Sums of squares for a spin-½ chain with XYY, XX, X and Z terms

Each site n ∈ ℤ has a spin ½, with Pauli matrices Xₙ, Yₙ, Zₙ, and

H = Σₙ [−XₙYₙ₊₁Yₙ₊₂ + 0.75 XₙXₙ₊₁ + 0.25 Xₙ + Zₙ].

Bound the ground-state energy per site, e, by writing H as a constant plus squares.

Bounds are rounded outwards (lower ones down, upper ones up), but values after ≈ are rounded to the nearest. Gaps come from the printed numbers.

Term by term, e ≥ −3. Anticommuting terms do better, with a term shared among its translates where that helps: (−0.5X₁Y₂Y₃ − 0.5X₃Y₄Y₅ + 0.75X₃X₄ + Z₃)² = 2.0625, which leaves 0.25X₁, so e ≥ −√2.0625 − 0.25 ≥ −1.687.

A square A†A has a nonnegative mean, and a Pauli string's lies in [−1, 1]. Write ≃ for equality once summed over translates.
A = 10 + X₃ + 7Z₃ + 5X₃X₄ − 4X₁Y₂Y₃ − 3X₃Y₄Y₅ has A†A = 200 + 20X₃ + 140Z₃ + 10X₄ + 100X₃X₄ − 6Y₄Y₅ − 80X₁Y₂Y₃ − 60X₃Y₄Y₅ ≃ 200 + 30X₁ + 140Z₁ + 100X₁X₂ − 6Y₁Y₂ − 140X₁Y₂Y₃.
The summand of H is then ≃ (1/140) A†A − 10/7 + (1/28) X₁ + (1/28) X₁X₂ + (3/70) Y₁Y₂, so e ≥ −10/7 − 1/28 − 1/28 − 3/70 = −54/35 ≈ −1.5429.

A better choice:
B = 8 + X₃ + 5Z₃ + 4X₃X₄ − 3X₁Y₂Y₃ − 3X₃Y₄Y₅ has B†B = 124 + 16X₃ + 80Z₃ + 8X₄ + 64X₃X₄ − 6Y₄Y₅ − 48X₁Y₂Y₃ − 48X₃Y₄Y₅ ≃ 124 + 24X₁ + 80Z₁ + 64X₁X₂ − 6Y₁Y₂ − 96X₁Y₂Y₃.
C = X₁ + X₂ − iY₂ has C†C = 3 + 2Z₂ + 2X₁X₂ ≃ 3 + 2Z₁ + 2X₁X₂.
D = X₁ − iY₁ + X₂ − iY₂ has D†D = 4 + 2Z₁ + 2Z₂ + 2X₁X₂ + 2Y₁Y₂ ≃ 4 + 4Z₁ + 2X₁X₂ + 2Y₁Y₂.
The summand of H is then ≃ (1/96) B†B + (1/96) C†C + (1/32) D†D − 139/96 + (1/48) Z₁, so e ≥ −139/96 − 1/48 = −47/32 ≈ −1.4688.

Matrix-product states of bond dimension χ give e ≤ −1.257 (χ = 2), −1.282 (χ = 4), −1.2856 (χ = 8) and −1.2857 (χ = 16 to 32). From its unrounded means, the best has ⟨B†B⟩ = 14, ⟨C†C⟩ = 0.73 and ⟨D†D⟩ = 0.75. With their weights these contribute 0.146 + 0.008 + 0.023 = 0.177 to its excess of about 0.183 over −47/32, and the leftover strings the rest. The best product state found has −1.0898, which puts the correlation energy at about 0.1959. Gaps to −1.2857 below are fractions of that.

A semidefinite program finds the best squares built from all strings, of limited length, in a window of sites, with leftover terms of H bounded by their size:

most factors | most sites spanned | window | strings | e ≥ | gap | time
1 | 1 | 4 | 13 | −2.187 | 460% | 0.01 s
1 | 1 | 12 | 37 | −2.171 | 452% | 0.03 s
2 | 2 | 4 | 40 | −1.376 | 46% | 0.02 s
2 | 2 | 10 | 112 | −1.348 | 32% | 0.3 s
2 | 3 | 6 | 100 | −1.312 | 13% | 0.2 s
3 | 3 | 4 | 112 | −1.354 | 35% | 0.1 s
3 | 3 | 6 | 208 | −1.2941 | 4.3% | 2 s
2 | 3 | 10 | 184 | −1.308 | 11% | 2 s

So −1.2941 ≤ e ≤ −1.2857. The lower bound comes from the row (3, 3, 6), by a separate certificate that is not printed. The row (2, 3, 6) falls from −1.312 to −1.332 when the squares may not use Yₙ anywhere, −1.330 without XₙYₙ₊₁, −1.324 without XₙYₙ₊₂, −1.324 without Xₙ, −1.321 without YₙYₙ₊₁, −1.317 without XₙZₙ₊₁, −1.316 without YₙXₙ₊₁ and −1.316 without XₙXₙ₊₁. Other strings, which it uses no more than these, were not tested.

uncertified mean | best row's optimum | trial state
XₙYₙ₊₁Yₙ₊₂ | 0.282 | 0.268
XₙXₙ₊₁ | −0.456 | −0.434
Xₙ | 0.027 | 0.033
Zₙ | −0.677 | −0.700
YₙYₙ₊₁ | 0.192 | 0.209